Contact forces on a line: energy bounds for AAAABC with masses 1 : 2 : 4

Particles on a continuous line, at zero total momentum, have H = Σpᵢ²/2mᵢ − Σgᵢⱼ δ(xᵢ − xⱼ), with ħ = 1, masses m_A = 1, m_B = 2 and m_C = 4, and couplings g_AA = 3, g_AB = 2, g_AC = 1 and g_BC = 4. Like particles are bosons. Bound the bottom E of the spectrum of AAAABC, and test its stability.

Bounds given as decimals are rounded outwards (lower ones down, upper ones up), and decimal values of ε down. Percentages come from the printed numbers.

Pairs. If the kinetic energy is shared out as Σaᵢⱼpᵢⱼ², with pᵢⱼ conjugate to xᵢ − xⱼ, each attractive pair contributes at least −g²/4a. With μ the reduced mass, the naive a = 1/(10μ) drops the pairs' overall motion, and Hall and Post's a = (mᵢ + mⱼ)/(2μΣm) does not. Their optimized version also mixes spectators' momenta into each pᵢⱼ (particles are numbered alphabetically). Percentages are gaps to the best upper bound, relative to its size.
The attractive pairs AA, AB, AC and BC get a = (1/5, 3/20, 1/8, 3/40) and E ≥ 6 × (−45/4) + 4 × (−20/3) + 4 × (−2) − 160/3 = −311/2 (152%), or a = (1/5, 9/40, 5/16, 9/40) and E ≥ 6 × (−45/4) + 4 × (−40/9) + 4 × (−4/5) − 160/9 = −9563/90 (72%). With p₁₂ = (p₁ − p₂)/2, p₁₅ = (p₁ − p₅)/2 − (1/8)(p₂ + p₃ + p₄) − (1/4)p₆, p₁₆ = (p₁ − p₆)/2 − (4/27)(p₂ + p₃ + p₄) − (5/18)p₅ and p₅₆ = (p₅ − p₆)/2 − (1/26)(p₁ + p₂ + p₃ + p₄), the shares can be a = (0.36685, 0.22258, 0.10997, 0.29762), rounded down, and E ≥ −77.31 (25%).

Orderings. Cut space into the orderings of the particles, and split each contact's g into shares y and y′ for the two orderings that meet there. In one ordering, give the particles numbers u that step up by y from left to right. Completing the squares |∂ᵢΨ + 2mᵢuᵢΨ|², with Σmu shifted to 0, absorbs those shares and leaves the energy ε = −2[Σmu² − (Σmu)²/Σm], so E ≥ min ε. One choice is y = g/2. Another is Barta's, 2mᵢuᵢ = −∂ᵢ ln ψ for ψ = exp(−Σκᵢⱼ|xᵢ − xⱼ|) with κ = μg, and then ε is ψ's local energy. Mirror images are counted together.
Here κ = 3/2 (AA), 4/3 (AB), 4/5 (AC) and 16/3 (BC).
ordering | ε for y = g/2 | 2mu from ψ | its ε
AAAABC | −134 | −199/30, −109/30, −19/30, 71/30, 0, 128/15 | −40.71
AAAACB | −446/5 | −199/30, −109/30, −19/30, 71/30, −32/15, 32/3 | −60.62
AAABAC | −1329/20 | −199/30, −109/30, −19/30, −8/3, 151/30, 128/15 | −52.35
AAABCA | −446/5 | −199/30, −109/30, −19/30, −8/3, 104/15, 199/30 | −5273/90
AAACAB | −165/4 | −199/30, −109/30, −19/30, −56/15, 119/30, 32/3 | −6017/90
AAACBA | −334/5 | −199/30, −109/30, −19/30, −56/15, 8, 199/30 | −6169/90
AABAAC | −361/5 | −199/30, −109/30, −16/3, 61/30, 151/30, 128/15 | −59.55
AABACA | −729/20 | −199/30, −109/30, −16/3, 61/30, 104/15, 199/30 | −5921/90
AABCAA | −334/5 | −199/30, −109/30, −16/3, 16/3, 109/30, 199/30 | −67.87
AACAAB | −229/5 | −199/30, −109/30, −16/3, 29/30, 119/30, 32/3 | −68.94
AACABA | −561/20 | −199/30, −109/30, −16/3, 29/30, 8, 199/30 | −70.63
ABAAAC | −1809/20 | −199/30, −8, −29/30, 61/30, 151/30, 128/15 | −62.31
ABAACA | −241/5 | −199/30, −8, −29/30, 61/30, 104/15, 199/30 | −6169/90
ACAAAB | −1449/20 | −199/30, −104/15, −61/30, 29/30, 119/30, 32/3 | −6017/90
BAAAAC | −606/5 | −32/3, −119/30, −29/30, 61/30, 151/30, 128/15 | −60.62
Halving is limited by AAAABC, where u = (0, 3/2, 3, 9/2, 11/2, 15/2) and E ≥ −2[317 − 50²/10] = −134 (117%). Barta's choice is limited by AACABA, and gives E ≥ −70.63 (14%).

Best shares. Maximizing min ε, with y + y′ ≥ g at each contact, is a convex problem, whose solution is rounded here. The last column compares its multipliers with the orderings' probabilities in the best one-term trial state, each rounded so that they add up to 1.
ordering | y | ε | probability
AAAABC | 1.5, 1.5, 1.5, −0.64, 1.54 | −62.20 | 0.065 / 0.091
AAAACB | 1.5, 1.5, 1.5, −0.85, 2.46 | −62.30 | 0.080 / 0.091
AAABAC | 1.5, 1.5, 0.18, 2.64, −0.79 | −62.26 | 0.054 / 0.065
AAABCA | 1.5, 1.5, −0.12, 1.77, 1.79 | −62.39 | 0.101 / 0.098
AAACAB | 1.5, 1.5, 0.14, 1.85, 0.95 | −62.07 | 0.064 / 0.065
AAACBA | 1.5, 1.5, 0.02, 2.23, 1.05 | −62.25 | 0.110 / 0.098
AABAAC | 1.5, 0.88, 1.82, 1.5, −0.88 | −62.08 | 0.045 / 0.048
AABACA | 1.5, 0.66, 2.12, 0.11, 1.88 | −62.36 | 0.079 / 0.074
AABCAA | 1.5, 0.45, 2, 0.89, 1.5 | −62.08 | 0.115 / 0.103
AACAAB | 1.5, 1.13, 0.86, 1.5, 0.8 | −62.27 | 0.050 / 0.048
AACABA | 1.5, 1.01, 0.98, 1.55, 1.2 | −62.18 | 0.083 / 0.074
ABAAAC | 1.54, 1.12, 1.5, 1.5, −0.99 | −62.32 | 0.035 / 0.035
ABAACA | 1.36, 1.34, 1.5, −0.01, 1.99 | −62.07 | 0.059 / 0.052
ACAAAB | 2.11, −0.13, 1.5, 1.5, 0.64 | −62.18 | 0.037 / 0.035
BAAAAC | 0.46, 1.5, 1.5, 1.5, −1.11 | −62.13 | 0.023 / 0.023
So E ≥ −62.39, and with six decimals in y, E ≥ −62.22 (0.68%, 0.1 s).

Upper bounds. The state exp(−Σ c × gap between neighbours) is continuous if each rate c depends only on the two groups that the gap separates, and an ordering then has weight Π1/c, as does its mirror image.
Barta's ψ has c = 199/30 (A|AAABC), 32/3 (B|AAAAC), 128/15 (C|AAAAB), 154/15 (AA|AABC), 439/30 (AB|AAAC), 407/30 (AC|AAAB), 128/15 (BC|AAAA), 109/10 (AAA|ABC) and 78/5 (AAB|AAC), and the weighted mean of its unrounded ε gives E ≤ −60.99. Rates (6.6, 10, 10, 10, 14, 14, 10, 12, 16) give −61.12, and a sum of six such terms gives −61.80 (13 s).

Result. The same method bounds the fragments, whose energies are the break-up thresholds. For the whole cluster, −62.22 ≤ E ≤ −61.80. The thresholds obey E(AAAAB) ≥ −37.71, E(AAABC) ≥ −37.49, E(AAAA) + E(BC) ≥ −33.17 and E(AAAAC) ≥ −28.88, and the rest are no lower than the last, so AAAABC is stable by at least 24.